Temple and Lehmann bounds for a Coulomb-plus-square-root potential for bottomonium in the s wave

In the continuum in three dimensions, H = −0.2∇² + V(r), in GeV and GeV⁻¹, for two quarks of mass 5, with V(r) = −0.2/r + 0.7√r. Bound the lowest level E with ℓ = 0, using N-term polynomials in r times r e^(−1.25r) or in r² times r e^(−0.5r²) as reduced radial functions. Errors are relative to the kinetic energy.

Bounds are rounded outwards (lower ones down, upper ones up), and Temple's parameter ρ is rounded down. Errors and the gap come from the printed numbers.

Temple's bound, E ≥ ⟨H⟩ − σ²/(ρ − ⟨H⟩) with σ² = ⟨H²⟩ − ⟨H⟩², follows from (H − E)(H − ρ) ≥ 0. It needs a ρ above ⟨H⟩ and no higher than the rest of this sector's spectrum. Interval arithmetic shows V ≥ 1.3536 − 0.95/r. That Coulomb potential, a constant plus 0.2[−b/r] with b = 4.75, adds 0.2[−b²/(2n + 2)²] to that constant for n nodes. It therefore has its second level at 1.3536 + 0.2[−(4.75/4)²] ≈ 1.0716, so take ρ = 1.07. For reference, node counting gives 0.783537001 < E < 0.783537002, with a kinetic energy near 0.301. The tables give the N-term Ritz upper bound, that state's variance and Temple bound, and Lehmann's lower bound. Brackets give errors from the middle of the node count's interval.

For u = r e^(−1.25r), Hu/u = 0.3/r − 0.3125 + 0.7√r. ⟨1/r⟩ = 5/4 = 1.25 and ⟨√r⟩ = 3√10 √π/16 ≈ 1.050936, so ⟨H⟩ ≈ 0.798155. The square is 0.09/r² − 0.1875/r + 0.42/√r + 0.09765625 − 0.4375√r + 0.49r, so ⟨H²⟩ ≈ 0.28125 − 0.23438 + 0.44139 + 0.09766 − 0.45978 + 0.58800 ≈ 0.71414 and σ² ≈ 0.07709. Temple subtracts 0.07709/0.2718 ≈ 0.2836.
With u normalized and ru added, the matrices of 1, H and H² are S ≈ [[1, 1.2], [1.2, 1.92]], H ≈ [[0.798155, 0.954917], [0.954917, 1.81385]] and G ≈ [[0.71414, 0.666748], [0.666748, 1.95979]]. From the unrounded entries, Ritz's equation is λ² − 2.19689λ + 1.11639 ≈ 0. Lehmann's bound, the best Temple bound in the span, is the root below ρ of det(G − ρH − λ(H − ρS)), here λ² − 4.78199λ + 2.99947 ≈ 0.
N | Ritz | its σ² | its Temple bound | Lehmann
1 | 0.799 (5.1%) | 0.0771 | 0.514 (90%) | 0.514 (90%)
2 | 0.799 (5.1%) | 0.0735 | 0.527 (85%) | 0.742 (14%)
3 | 0.78602 (0.82%) | 0.00796 | 0.757 (8.8%) | 0.7779 (1.9%)
4 | 0.783625 (0.029%) | 0.000348 | 0.7824 (0.38%) | 0.78299 (0.18%)
6 | 0.783559 (0.0073%) | 0.000196 | 0.78287 (0.22%) | 0.78339 (0.049%)
8 | 0.78353721 (0.000069%) | 0.0000112 | 0.783498 (0.013%) | 0.783526 (0.0037%)
At N = 8 (80 ms), the Ritz state's innermost 1% of probability carries 93% of σ², and its outermost 1% carries 1%. The node count's ρ = 1.265 would take Lehmann's bound to 0.7835321 (0.0016%).

For u = r e^(−0.5r²), Hu/u = −0.2/r + 0.6 + 0.7√r − 0.2r². ⟨1/r⟩ = 2/√π ≈ 1.128379, ⟨√r⟩ ≈ 1.037051 and ⟨r²⟩ = 3/2 = 1.5, so ⟨H⟩ ≈ 0.800260. The square is 0.04/r² − 0.24/r − 0.28/√r + 0.36 + 0.84√r + 0.57r − 0.24r² − 0.28r^(5/2) + 0.04r⁴, so ⟨H²⟩ ≈ 0.080000 − 0.270811 − 0.286374 + 0.360000 + 0.871123 + 0.643176 − 0.360000 − 0.508155 + 0.150000 ≈ 0.67896 and σ² ≈ 0.03854. Temple subtracts 0.03854/0.2697 ≈ 0.1429.
Adding r²u gives S ≈ [[1, 1.5], [1.5, 3.75]], H ≈ [[0.80026, 1.19471], [1.19471, 3.86721]] and G ≈ [[0.678959, 0.985069], [0.985069, 4.44667]]. From the unrounded entries, Ritz's equation is λ² − 2.18937λ + 1.11163 ≈ 0. Lehmann's is λ² − 2.30879λ + 1.08989 ≈ 0.
N | Ritz | its σ² | its Temple bound | Lehmann
1 | 0.801 (5.8%) | 0.0385 | 0.657 (42%) | 0.657 (42%)
2 | 0.801 (5.8%) | 0.0383 | 0.658 (42%) | 0.661 (41%)
3 | 0.7884 (1.6%) | 0.0267 | 0.693 (30%) | 0.708 (25%)
4 | 0.7877 (1.4%) | 0.0258 | 0.696 (29%) | 0.708 (25%)
6 | 0.7856 (0.69%) | 0.0212 | 0.711 (24%) | 0.722 (20%)
8 | 0.7848 (0.42%) | 0.0185 | 0.719 (21%) | 0.729 (18%)
At N = 8 (80 ms), the Ritz state's innermost 1% of probability carries 80% of σ², and its outermost 1% carries 1%.

With ρ = 1.07, the tables give at best 0.783526 ≤ E ≤ 0.78353721, a gap of 0.0037%.